Glauber dynamics of a lattice gas on the breathing pyrochlore lattice

Every site of the breathing pyrochlore lattice (each site has 3 up-tetrahedron bonds and 3 down-tetrahedron bonds) has a particle (●) or none (○). A configuration's weight has a factor 1/4 per up-tetrahedron bond with both ends occupied, 0 per down-tetrahedron bond with both ends occupied and 1/5 per particle. At rate 1 each site is redrawn given the rest. Bound the generator's least nonzero decay rate Δ, for all large periodic systems whose sides are multiples of 6 cells.

All bounds and ranges are rounded outwards (lower limits down, upper ones up). The percentage width comes from the printed bounds.

Dobrushin's bound. A one-site difference between two coupled copies heals at rate 1. It spreads to a neighbour no faster than its influence, the total variation by which it changes that neighbour's law. So Δ ≥ 1 − Σ influence. Throughout, outside neighbours are treated as independent, even if shared or adjacent, which only adds cases. A site's law, as one neighbour (the partner) changes, with one row for each value of its odds:
other neighbours | odds ●:○ without the partner | P(●) if the partner is ●, ○ | influence
up-tetrahedron bond:
up-tetrahedron ●●, down-tetrahedron ●●● | 0:1 | 0, 0 | 0
up-tetrahedron ●●, down-tetrahedron ○○○ | 1:80 | 1/321, 1/81 | 80/8667
up-tetrahedron ●○, down-tetrahedron ○○○ | 1:20 | 1/81, 1/21 | 20/567
up-tetrahedron ○○, down-tetrahedron ○○○ | 1:5 | 1/21, 1/6 | 5/42
down-tetrahedron bond:
up-tetrahedron ●●●, down-tetrahedron ●● | 0:1 | 0, 0 | 0
up-tetrahedron ●●●, down-tetrahedron ○○ | 1:320 | 0, 1/321 | 1/321
up-tetrahedron ●●○, down-tetrahedron ○○ | 1:80 | 0, 1/81 | 1/81
up-tetrahedron ●○○, down-tetrahedron ○○ | 1:20 | 0, 1/21 | 1/21
up-tetrahedron ○○○, down-tetrahedron ○○ | 1:5 | 0, 1/6 | 1/6
Here 1 − (3·5/42 + 3·1/6) gives Δ ≥ 1/7.

Pairs. Minus the generator is a sum H of projectors hₓ = 1 − (conditional average over site x), which commute unless adjacent, so H² ≥ H + Σ{h,h′} over bonds. Also {h,h′} ≥ −c(h + h′), with c the two sites' maximal correlation given the rest. The largest distinct values:
bond | their odds without each other | joint weights | c²
up-tetrahedron | 1:5, 1:5 | [[1,20], [20,100]] | 300²/(21·120·21·120) = 25/1764
down-tetrahedron | 1:5, 1:5 | [[0,1], [1,5]] | 1²/(1·6·1·6) = 1/36
So the largest c on each bond equals the largest influence, and this gains nothing on Dobrushin.

The coefficient of h may depend on the other sites, which h leaves alone. An exact check shows {h,h′} + ah + a′h′ ≥ 0 with these a, listed by the site's odds without its partner, for partner ●, ○ (a dash where h vanishes):
up-tetrahedron bond: 1:80 → 0.26, 0.01; 1:20 → 0.37, 0.04; 1:5 → 0.58, 0.1
down-tetrahedron bond: 1:320 → –, 0.01; 1:80 → –, 0.02; 1:20 → –, 0.05; 1:5 → –, 0.17
Over its bonds, a site's a add up to 3·0.26 + 3·0.01 = 0.81 amid up-tetrahedron ●●●, down-tetrahedron ○○○; 0.01 + 2·0.37 + 3·0.02 = 0.81 amid up-tetrahedron ●●○, down-tetrahedron ○○○; 2·0.04 + 0.58 + 3·0.05 = 0.81 amid up-tetrahedron ●○○, down-tetrahedron ○○○; 3·0.1 + 3·0.17 = 0.81 amid up-tetrahedron ○○○, down-tetrahedron ○○○. The largest possible sum is 0.81, so Δ ≥ 0.19.

Clusters. A semidefinite program shares the products in H² among the bonds and the connected sets of k sites, so that each set's Σb{h,h′} + Σah is ≥ 0 for every boundary. Then Δ ≥ 1 − Σa, summed over the sets that contain a site.
k | shapes | boundary cases | Δ ≥ (each a constant) | Δ ≥ (each a depends on the neighbours) | unknowns in the latter | seconds
2 | 2 | 23 | 0.142 | 0.220 | 10 | 0.03
3 | 3 | 145 | 0.571 | 0.589 | 41 | 0.2
4 | 6 | 734 | 0.714 | 0.720 | 92 | 2
Without the positive products of non-neighbours, k = 4 gives 0.720.

Upper bound. Δ ≤ ⟨H²⟩/⟨H⟩ for any test function. Take Σεₓuₓ, with u = 1, 0 on ●, ○ and ε having phases in multiples of π/3 whose differences have mean cosine −1/3 on up-tetrahedron bonds and −1/3 on down-tetrahedron bonds (averaging over the pattern's symmetric images gives every such bond that mean). With dₓ = hₓuₓ, the ratio is 1 + 2Σ_bonds Re(ε*ε′)⟨dd′⟩/Σ_sites |ε|²⟨d²⟩. Each average lies between its extremes over all boundary conditions of a surrounding patch:
patch | ⟨d²⟩ | ⟨dd′⟩ up-tetrahedron | ⟨dd′⟩ down-tetrahedron | Δ ≤
10 sites (0.03 s) | 0.068 to 0.129 | 0.005 to 0.0147 | 0.0085 to 0.0198 | 0.896
14 sites (0.06 s) | 0.069 to 0.121 | 0.005 to 0.0135 | 0.0085 to 0.0185 | 0.889
20 sites (1 s) | 0.069 to 0.102 | 0.005 to 0.0111 | 0.0085 to 0.0161 | 0.868
Per cell, the last is 1 + (−4·0.005 − 4·0.0085)/(4·0.102). So 0.720 ≤ Δ ≤ 0.868, a width of 17% of the upper bound.